Contact forces on a line: energy bounds for AAB, AAAB, AAAAB and AAAAAB with masses 1 : 4

Particles on a continuous line, at zero total momentum, have H = Σpᵢ²/2mᵢ − Σgᵢⱼ δ(xᵢ − xⱼ), with ħ = 1, masses m_A = 1 and m_B = 4, and couplings g_AA = 1 and g_AB = 4. Like particles are bosons. Bound the bottom E of the spectrum of AAB, AAAB, AAAAB and AAAAAB, and test its stability.

Bounds given as decimals are rounded outwards (lower ones down, upper ones up), and decimal values of ε down. Percentages come from the printed numbers.

Pairs. If the kinetic energy is shared out as Σaᵢⱼpᵢⱼ², with pᵢⱼ conjugate to xᵢ − xⱼ, each attractive pair contributes at least −g²/4a. With μ the reduced mass, the naive a = 1/[2μ(N − 1)], for N particles, drops the pairs' overall motion, and Hall and Post's a = (mᵢ + mⱼ)/(2μΣm) does not. Their optimized version also mixes spectators' momenta into each pᵢⱼ (particles are numbered alphabetically). Percentages are gaps to the best upper bound, relative to its size.
For AAB, the attractive pairs AA and AB get a = (1/2, 5/16) and E ≥ −1/2 + 2 × (−64/5) = −261/10 (77%), or a = (1/3, 25/48) and E ≥ −3/4 + 2 × (−192/25) ≥ −16.11 (9.4%). With p₁₂ = (p₁ − p₂)/2 and p₁₃ = (p₁ − p₃)/2 − (7/20)p₂, the shares can be a = (0.1805, 0.5671), rounded down, and E ≥ −15.50 (5.2%).
For AAAB, the attractive pairs AA and AB get a = (1/3, 5/24) and E ≥ 3 × (−3/4) + 3 × (−96/5) = −1197/20 (137%), or a = (2/7, 25/56) and E ≥ 3 × (−7/8) + 3 × (−224/25) ≥ −29.51 (17%). With p₁₂ = (p₁ − p₂)/2 and p₁₄ = (p₁ − p₄)/2 − (7/20)(p₂ + p₃), the shares can be a = (0.1678, 0.5177), rounded down, and E ≥ −27.65 (9.6%).
For AAAAB, the attractive pairs AA and AB get a = (1/4, 5/32) and E ≥ 6 × (−1) + 4 × (−128/5) = −542/5 (184%), or a = (1/4, 25/64) and E ≥ 6 × (−1) + 4 × (−256/25) = −1174/25 (23%). With p₁₂ = (p₁ − p₂)/2 and p₁₅ = (p₁ − p₅)/2 − (7/20)(p₂ + p₃ + p₄), the shares can be a = (0.1563, 0.4756), rounded down, and E ≥ −43.24 (13%).
For AAAAAB, the attractive pairs AA and AB get a = (1/5, 1/8) and E ≥ 10 × (−5/4) + 5 × (−32) = −345/2 (221%), or a = (2/9, 25/72) and E ≥ 10 × (−9/8) + 5 × (−288/25) = −1377/20 (28%). With p₁₂ = (p₁ − p₂)/2 and p₁₆ = (p₁ − p₆)/2 − (7/20)(p₂ + p₃ + p₄ + p₅), the shares can be a = (0.14599, 0.43945), rounded down, and E ≥ −62.64 (17%).

Orderings. Cut space into the orderings of the particles, and split each contact's g into shares y and y′ for the two orderings that meet there. In one ordering, give the particles numbers u that step up by y from left to right. Completing the squares |∂ᵢΨ + 2mᵢuᵢΨ|², with Σmu shifted to 0, absorbs those shares and leaves the energy ε = −2[Σmu² − (Σmu)²/Σm], so E ≥ min ε. One choice is y = g/2. Another is Barta's, 2mᵢuᵢ = −∂ᵢ ln ψ for ψ = exp(−Σκᵢⱼ|xᵢ − xⱼ|) with κ = μg, and then ε is ψ's local energy. Mirror images are counted together.
For AAB, κ = 1/2 (AA) and 16/5 (AB).
ordering | ε for y = g/2 | 2mu from ψ | its ε
AAB | −55/4 | −37/10, −27/10, 32/5 | −15.61
ABA | −16 | −37/10, 0, 37/10 | −13.69
Halving is limited by ABA, where u = (0, 2, 4) and E ≥ −2[32 − 12²/6] = −16 (8.6%). Barta's choice is limited by AAB, and gives E ≥ −15.61 (6.0%).
For AAAB, κ = 1/2 (AA) and 16/5 (AB).
ordering | ε for y = g/2 | 2mu from ψ | its ε
AAAB | −157/7 | −21/5, −16/5, −11/5, 48/5 | −697/25
AABA | −187/7 | −21/5, −16/5, 16/5, 21/5 | −601/25
Halving is limited by AABA, where u = (0, 1/2, 5/2, 9/2) and E ≥ −2[91/2 − 15²/7] = −187/7 (5.9%). Barta's choice is limited by AAAB, and gives E ≥ −697/25 (11%).
For AAAAB, κ = 1/2 (AA) and 16/5 (AB).
ordering | ε for y = g/2 | 2mu from ψ | its ε
AAAAB | −131/4 | −47/10, −37/10, −27/10, −17/10, 64/5 | −2173/50
AAABA | −623/16 | −47/10, −37/10, −27/10, 32/5, 47/10 | −377/10
AABAA | −41 | −47/10, −37/10, 0, 37/10, 47/10 | −1789/50
Halving is limited by AABAA, where u = (0, 1/2, 5/2, 9/2, 5) and E ≥ −2[141/2 − 20²/8] = −41 (7.5%). Barta's choice is limited by AAAAB, and gives E ≥ −2173/50 (14%).
For AAAAAB, κ = 1/2 (AA) and 16/5 (AB).
ordering | ε for y = g/2 | 2mu from ψ | its ε
AAAAAB | −45 | −26/5, −21/5, −16/5, −11/5, −6/5, 16 | −313/5
AAAABA | −53 | −26/5, −21/5, −16/5, −11/5, 48/5, 26/5 | −1373/25
AAABAA | −57 | −26/5, −21/5, −16/5, 16/5, 21/5, 26/5 | −1277/25
Halving is limited by AAABAA, where u = (0, 1/2, 1, 3, 5, 11/2) and E ≥ −2[185/2 − 24²/9] = −57 (6.0%). Barta's choice is limited by AAAAAB, and gives E ≥ −313/5 (16%).

Best shares. Maximizing min ε, with y + y′ ≥ g at each contact, is a convex problem, whose solution is rounded here. The last column compares its multipliers with the orderings' probabilities in the best one-term trial state shown below, each rounded so that they add up to 1. For AAB:
ordering | y | ε | probability
AAB | 0.5, 2.081 | −14.74 | 0.553 / 0.540
ABA | 1.919, 1.919 | −14.74 | 0.447 / 0.460
So E ≥ −14.74, and with six decimals in y, E ≥ −14.7354 (0.056%, 0.05 s).
For AAAB:
ordering | y | ε | probability
AAAB | 0.5, 0.5, 2.16 | −25.26 | 0.327 / 0.314
AABA | 0.5, 2, 1.84 | −25.25 | 0.673 / 0.686
So E ≥ −25.26, and with six decimals in y, E ≥ −25.253 (0.10%, 0.01 s).
For AAAAB:
ordering | y | ε | probability
AAAAB | 0.5, 0.5, 0.5, 2.237 | −38.19 | 0.205 / 0.195
AAABA | 0.5, 0.5, 2.079, 1.763 | −38.21 | 0.487 / 0.489
AABAA | 0.5, 1.921, 1.921, 0.5 | −38.21 | 0.308 / 0.316
So E ≥ −38.21, and with six decimals in y, E ≥ −38.201 (0.12%, 0.02 s).
For AAAAAB:
ordering | y | ε | probability
AAAAAB | 0.5, 0.5, 0.5, 0.5, 2.315 | −53.85 | 0.133 / 0.112
AAAABA | 0.5, 0.5, 0.5, 2.157, 1.685 | −53.82 | 0.352 / 0.345
AAABAA | 0.5, 0.5, 2, 1.843, 0.5 | −53.84 | 0.515 / 0.543
So E ≥ −53.85, and with six decimals in y, E ≥ −53.827 (0.14%, 0.02 s).

Upper bounds. The state exp(−Σ c × gap between neighbours) is continuous if each rate c depends only on the two groups that the gap separates, and an ordering then has weight Π1/c, as does its mirror image.
For AAB, ψ has c = 37/10 (A|AB) and 32/5 (B|AA), and the weighted mean of its unrounded ε gives E ≤ −14.71. Rates (3.7, 6.3) give −14.7237, and a sum of six such terms gives −14.7271 (0.1 s).
For AAAB, ψ has c = 21/5 (A|AAB), 48/5 (B|AAA) and 37/5 (AA|AB), and the weighted mean of its ε gives E ≤ −25.20. Rates (4.3, 9.4, 7.4) give −25.223, and a sum of six such terms gives −25.227 (0.9 s).
For AAAAB, ψ has c = 47/10 (A|AAAB), 64/5 (B|AAAA), 42/5 (AA|AAB) and 111/10 (AB|AAA), and the weighted mean of its ε gives E ≤ −38.11. Rates (4.8, 12, 8.5, 11) give −38.129, and a sum of six such terms gives −38.154 (0.9 s).
For AAAAAB, ψ has c = 26/5 (A|AAAAB), 16 (B|AAAAA), 47/5 (AA|AAAB), 74/5 (AB|AAAA) and 63/5 (AAA|AAB), and the weighted mean of its ε gives E ≤ −1235/23. A sum of six such terms gives −53.754 (1.7 s).

Result. The same method bounds the fragments, whose energies are the break-up thresholds. For AAB, −14.7354 ≤ E ≤ −14.7271. The thresholds obey E(AB) ≥ −32/5 and E(AA) ≥ −1/4, so AAB is stable by at least 8.3. For AAAB, −25.253 ≤ E ≤ −25.227. The thresholds obey E(AAB) ≥ −14.736, E(AB) + E(AA) ≥ −6.650 and E(AAA) ≥ −1.000, so AAAB is stable by at least 10. For AAAAB, −38.201 ≤ E ≤ −38.154. The thresholds obey E(AAAB) ≥ −25.253, E(AAB) + E(AA) ≥ −14.986, E(AAA) + E(AB) ≥ −7.400 and E(AAAA) ≥ −2.500, so AAAAB is stable by at least 12. For AAAAAB, −53.827 ≤ E ≤ −53.754. The thresholds obey E(AAAAB) ≥ −38.201, E(AAAB) + E(AA) ≥ −25.503, E(AAB) + E(AAA) ≥ −15.736 and E(AAAA) + E(AB) ≥ −8.900, and the rest are no lower than the last, so AAAAAB is stable by at least 15.